Band minimum with Raman-type spin–orbit coupling, in a centred rectangular lattice with plane group c2mm

A spin-½ particle in the infinite plane has H = p² + 0.3 p₁σy + 0.05 σz + V, where p₁ and p₂ are the components of −i∇ along ∇x and across it (on the side of ∇y), and

V = C₁ + 0.6 C₂
C₁ = cos x cos y
C₂ = cos x cos 3y

The coordinates are the phases bᵢ·r of the conventional cell's reciprocal basis, so ∇² = ∂x² + 0.75∂y², with energies in units of ħ²b₁²/2m. Reciprocal vectors G = (h, j) have integer entries with h + j even, and |G|² = h² + 0.75j². Bound its least energy E₁ over all Bloch vectors.

Bounds are rounded outwards (lower ones down, upper ones up), and squared distances are rounded up. Percentages come from the printed numbers.

Term by term, V ≥ v = −(1×1 + 0.6×1) = −1.6. First bound E₀, the least energy of p² + V, whose eigenfunction is positive and so fully symmetric.

function | t = p² | mean square
f₁ = 1 | 0 | 1
f₂ = cos x cos y | 1.75 | 1/4
f₃ = cos 2y | 3 | 1/2
f₄ = cos 2x | 4 | 1/2
f₅ = cos 2x cos 2y | 7 | 1/4
f₆ = cos x cos 3y | 7.75 | 1/4
f₇ = cos 4y | 12 | 1/2
f₈ = cos 2x cos 4y | 16 | 1/4

C₁f₁ = f₂
C₂f₁ = f₆
Vf₁ = f₂ + 0.6 f₆
C₁f₂ = (1/4) f₁ + (1/4) f₃ + (1/4) f₄ + (1/4) f₅
C₂f₂ = (1/4) f₃ + (1/4) f₅ + (1/4) f₇ + (1/4) f₈
Vf₂ = 0.25 f₁ + 0.4 f₃ + 0.25 f₄ + 0.4 f₅ + 0.15 f₇ + 0.15 f₈

Orthogonal to f₁ and f₂, p² + V ≥ t + v ≥ 3 − 1.6 = 1.4. So E = −0.168 is a lower bound if the Schur complement of p² + V − E on f₁ and f₂ is nonnegative. Each other function lowers that by at most the product of its couplings over t + v − E, which leaves [[a, b], [b, c]], with
a = 0.168 − 0.09/6.318 ≥ 0.1537
c = 0.4795 − 0.08/1.568 − 0.03125/2.568 − 0.04/5.568 − 0.01125/10.568 − 0.005625/14.568 ≥ 0.4076
b = 0.25
As a > 0 and ac ≥ b², E₀ ≥ −0.168. From above, f₁ + u f₂ has energy (0.5 u + 0.4375 u²)/(1 + 0.25 u²), and u = −0.53 gives E₀ ≤ −0.132. More functions give −0.15696 ≤ E₀ ≤ −0.15695.

Without V the least energy is min [p² − √(0.09 p² + 0.0025)] = −0.05, so E₁ ≥ −1.6500. Multiplying the minimizing spinor plane wave by that eigenfunction gives E₁ ≤ E₀ − 0.05 ≤ −0.2069. Completing squares, H = (p₁ + 0.15σy)² + p₂² − 0.0225 + 0.05σz + V. A gauge field, even a matrix one, can't bring the kinetic energy below that of the spinor's modulus, so this diamagnetic inequality gives E₁ ≥ E₀ − 0.0225 − 0.05 ≥ −0.2295. Or give a share s of p² to the spin terms and the rest to V, and add the two parts' least energies. These rows include the best of s = 0.1, 0.2, …, 0.9:

s | spin part ≥ | lattice part ≥ | E₁ ≥
0.1 | −0.2278 | −0.1749 | −0.4027
0.3 | −0.0834 | −0.2261 | −0.3095
0.5 | −0.0589 | −0.3165 | −0.3754

V's symmetries, with the spin turned to match and time reversed for each reflection, leave 1/4 of the zone, a quadrilateral with corners Γ = (0, 0), (0, 1), (7/8, 0) and (1/8, 1). Keep 82 spinor waves, and use H ≥ p² − 0.3 |p| − 1.65 on the rest, with |p| ≥ |G| − max |k|, in a Schur complement at energy 0.8, to get a lower matrix. Cut the domain into cells, and let μ be the lower matrix's least eigenvalue at k, which is at most the lowest band there. For any point c, μ − |k − c|² is concave in k, so its least value at the corners bounds the whole cell. With rounded entries, eight triangles give E₁ ≥ −0.2452:

corners | μ there | c | squared distance to c | least difference
Γ, (0, 1/2), (1/16, 1/2) | −0.2109, −0.0615, −0.0607 | (0.01, 0.05) | 0.0020, 0.1520, 0.1547 | −0.2154
Γ, (1/4, 1/4), (1/16, 1/2) | −0.2109, −0.1513, −0.0607 | (0.06, 0.06) | 0.0063, 0.0632, 0.1453 | −0.2172
Γ, (7/16, 0), (1/2, 1/2) | −0.2109, −0.1251, −0.0134 | (0.14, 0.14) | 0.0343, 0.1033, 0.2268 | −0.2452
(0, 1/2), (0, 1), (1/16, 1/2) | −0.0615, 0.1830, −0.0607 | (0.02, 0.5) | 0.0004, 0.1879, 0.0019 | −0.0626
(1/16, 1/2), (0, 1), (1/8, 1) | −0.0607, 0.1830, 0.1472 | (1/16, 1/2) | 0, 0.1915, 0.1915 | −0.0607
(1/16, 1/2), (1/2, 1/2), (1/8, 1) | −0.0607, −0.0134, 0.1472 | (0.23, 0.5) | 0.0281, 0.0729, 0.1986 | −0.0888
(1/4, 1/4), (1/2, 1/2), (1/16, 1/2) | −0.1513, −0.0134, −0.0607 | (1/4, 1/4) | 0, 0.1094, 0.0821 | −0.1513
(7/16, 0), (7/8, 0), (1/2, 1/2) | −0.1251, 0.1472, −0.0134 | (0.45, 0.1) | 0.0077, 0.1882, 0.1225 | −0.1359

Ritz's value at Γ gives E₁ ≤ −0.210827. The slack is the distance to the best upper bound, as a share of E₀ − E₁ ≈ 0.0539. Now bisect the worst cell repeatedly, each half keeping its parent's bound if that is better. Here the corner values and distances aren't rounded.

method | E₁ ≥ | slack | time
diamagnetic | −0.2295 | 35% | –
sharing, s = 0.3 | −0.3095 | 183% | –
two triangles | −0.3058 | 176% | 11 ms
eight triangles | −0.2438 | 61% | 63 ms
30 triangles | −0.21094 | 0.21% | 0.3 s
120 triangles | −0.210837 | 0.019% | 1.1 s

So −0.210837 ≤ E₁ ≤ −0.210827. The spin terms gain between 1.07 and 1.08 times what they do without V. At other couplings:

spin–orbit terms times | E₀ − E₁ | without V | a near-best k
0.5 | [0.0509, 0.0510] | 0.0500 | (0, 0)
1 | [0.0538, 0.0539] | 0.0500 | (0, 0)
1.5 | [0.0658, 0.0659] | 0.0630 | (0.18, 0.0005)